Tangent bounds for a 3D quantum dot with 5 spin-polarized electrons at coupling 1

In the 3D continuum and in oscillator units, 5 spin-polarized electrons have H = Σ (pᵢ² + rᵢ²)/2 + Σ 1/rᵢⱼ, with ten pairs. Bound the lowest energy E.

Final and intermediate bounds are rounded outwards (lower ones down, upper ones up), with their coefficients rounded in the safe direction. Gaps come from the printed bounds.

1. No repulsion. The shells hold 1, 3, 1, with five quanta in all, so E ≥ 5 + 15/2 = 12.5.

2. One tangent. 1/r is convex in r², so 1/r ≥ 3/(2d) − r²/(2d³) for any d > 0, which leaves a solvable oscillator. The sum of rᵢⱼ² is the particle number times the sum of squared distances from the centre of mass, so only the relative modes soften, to a frequency Ω. Here Ω² = 1 − 5/d³ and the constant is 15/d. Filling shells, the relative modes give at least 11Ω. At and near the optimized d:
d = 2.3: Ω = √(1 − 5/2.3³) ≥ 0.7674 and E ≥ 3/2 + 11·0.7674 + 15/2.3 ≥ 16.463
d = 2.6: Ω = √(1 − 5/2.6³) ≥ 0.8458 and E ≥ 3/2 + 11·0.8458 + 15/2.6 ≥ 16.573
d = 3.2: Ω = √(1 − 5/3.2³) ≥ 0.9205 and E ≥ 3/2 + 11·0.9205 + 15/3.2 = 16.313

3. A determinant. Fill the unit oscillator's orbitals, labelled by Cartesian quanta: (0,0,0) (1,0,0) (0,1,0) (0,0,1) (1,1,0) for all spins parallel. The pair distribution follows from the form factors ⟨a|e^(ik·r)|b⟩, quoted without e^(−x/2), where x = k²/2. Each mode contributes the Laguerre polynomial Lₙ(y) on the diagonal, and the squared modulus (m!/n!)y^(n−m)[Lₘ^(n−m)(y)]² between m < n quanta, with y half the square of that component of k. The squared form factors between different orbitals average to x/3 for (0,0,0)(1,0,0), (0,0,0)(0,1,0), (0,0,0)(0,0,1); x²/15 for (0,0,0)(1,1,0), (1,0,0)(0,1,0), (1,0,0)(0,0,1), (0,1,0)(0,0,1); x/3 − 2x²/15 + x³/35 for (1,0,0)(1,1,0), (0,1,0)(1,1,0); x³/105 for (0,0,1)(1,1,0).
Averaged over directions, the square of the diagonal form factors' sum is 25 − 50x/3 + 53x²/15 − 26x³/105 + x⁴/105.
Exchange removes the sum of all squared moduli, 5 + 19x²/15 + 2x³/105 + x⁴/105.
Halving the rest, Σ⟨e^(ik·rᵢⱼ)⟩ = (10 − 25x/3 + 17x²/15 − 2x³/15)e^(−x). By Fourier transformation, xʲe^(−x) adds to ⟨rˢ⟩ the Gaussian's value times (−s/2)(1 − s/2)…(j − 1 − s/2).
In Σ⟨1/rᵢⱼ⟩ the powers of x count as 1, 1/2, 3/4, 15/8 times √(2/π), which gives (10 − 25/6 + 0.85 − 1/4)·√(2/π) ≤ 5.1331.
No particle can lose a quantum, so the centre of mass is in its ground state, and the relative motion has the oscillator energy 5 + 6 = 11, half of it kinetic.

4. The upper bound. Stretching only the relative coordinates by t gives ⟨H⟩ ≤ 3/2 + 11/(2t²) + 11t²/2 + 5.1331/t. At t = 1.11, E ≤ 17.365.

Result: 16.573 ≤ E ≤ 17.365. The gap is 16.3% of the trial energy's rise above step 1, 4.865. The trial state's pairs have an rms distance of 1.11·√(5·11/10) ≈ 2.60 and a mean 1/r of 0.462, where step 2's tangent at d = 2.6 credits them with 0.385.

The single tangent and the same determinant at other couplings, with gaps relative to the upper bound's rise above 25/2:
Coupling 0.2: 13.3446 ≤ 3/2 + 11·√(1 − 1/2.4³) + 3/2.4 ≤ E ≤ 3/2 + (11/2)(1.02² + 1/1.02²) + 1.02662/1.02 ≤ 13.5152, a gap of 16.8%
Coupling 0.6: 14.9877 ≤ 3/2 + 11·√(1 − 3/2.5³) + 9/2.5 ≤ E ≤ 3/2 + (11/2)(1.07² + 1/1.07²) + 3.07986/1.07 ≤ 15.4793, a gap of 16.5%
Coupling 1.5: 18.489 ≤ 3/2 + 11·√(1 − 7.5/2.66³) + 22.5/2.66 ≤ E ≤ 3/2 + (11/2)(1.16² + 1/1.16²) + 7.69965/1.16 ≤ 19.626, a gap of 16.0%
Coupling 2.5: 22.118 ≤ 3/2 + 11·√(1 − 12.5/2.85³) + 37.5/2.85 ≤ E ≤ 3/2 + (11/2)(1.25² + 1/1.25²) + 12.83275/1.25 ≤ 23.880, a gap of 15.5%
Coupling 5: 30.311 ≤ 3/2 + 11·√(1 − 25/3.25³) + 75/3.25 ≤ E ≤ 3/2 + (11/2)(1.45² + 1/1.45²) + 25.6655/1.45 ≤ 33.381, a gap of 14.7%

Second case. 5 spin-polarized electrons have H = Σ (pᵢ² + rᵢ²)/2 + Σ 8/rᵢⱼ, with ten pairs.

1. No repulsion. As in the last case.

2. One tangent. Here Ω² = 1 − 40/d³ and the constant is 120/d. Filling shells, the relative modes give at least 11Ω. At and near the optimized d:
d = 3.64: Ω = √(1 − 40/3.64³) ≥ 0.4130 and E ≥ 3/2 + 11·0.4130 + 120/3.64 ≥ 39.01
d = 4.6: Ω = √(1 − 40/4.6³) ≥ 0.7674 and E ≥ 3/2 + 11·0.7674 + 120/4.6 ≥ 36.02

3. A determinant. As in the last case.

4. The upper bound. Stretching only the relative coordinates by t gives ⟨H⟩ ≤ 3/2 + 11/(2t²) + 11t²/2 + 41.065/t. At t = 1.63, E ≤ 43.38.

Result: 39.01 ≤ E ≤ 43.38. The gap is 14.2% of the trial energy's rise above step 1, 30.88. The trial state's pairs have an rms distance of 1.63·√(5·11/10) ≈ 3.82 and a mean 1/r of 0.315, where step 2's tangent at d = 3.64 credits them with 0.261.

The single tangent and the same determinant at other couplings, with gaps relative to the upper bound's rise above 25/2:
Coupling 1.6: 18.863 ≤ 3/2 + 11·√(1 − 8/2.7³) + 24/2.7 ≤ E ≤ 3/2 + (11/2)(1.17² + 1/1.17²) + 8.21296/1.17 ≤ 20.067, a gap of 15.9%
Coupling 4.8: 29.690 ≤ 3/2 + 11·√(1 − 24/3.2³) + 72/3.2 ≤ E ≤ 3/2 + (11/2)(1.43² + 1/1.43²) + 24.63888/1.43 ≤ 32.667, a gap of 14.8%
Coupling 12: 49.37 ≤ 3/2 + 11·√(1 − 60/4.07³) + 180/4.07 ≤ E ≤ 3/2 + (11/2)(1.83² + 1/1.83²) + 61.5972/1.83 ≤ 55.23, a gap of 13.7%
Coupling 20: 67.50 ≤ 3/2 + 11·√(1 − 100/4.74³) + 300/4.74 ≤ E ≤ 3/2 + (11/2)(2.14² + 1/2.14²) + 102.662/2.14 ≤ 75.87, a gap of 13.2%
Coupling 40: 104.97 ≤ 3/2 + 11·√(1 − 200/5.9³) + 600/5.9 ≤ E ≤ 3/2 + (11/2)(2.7² + 1/2.7²) + 205.324/2.7 ≤ 118.40, a gap of 12.7%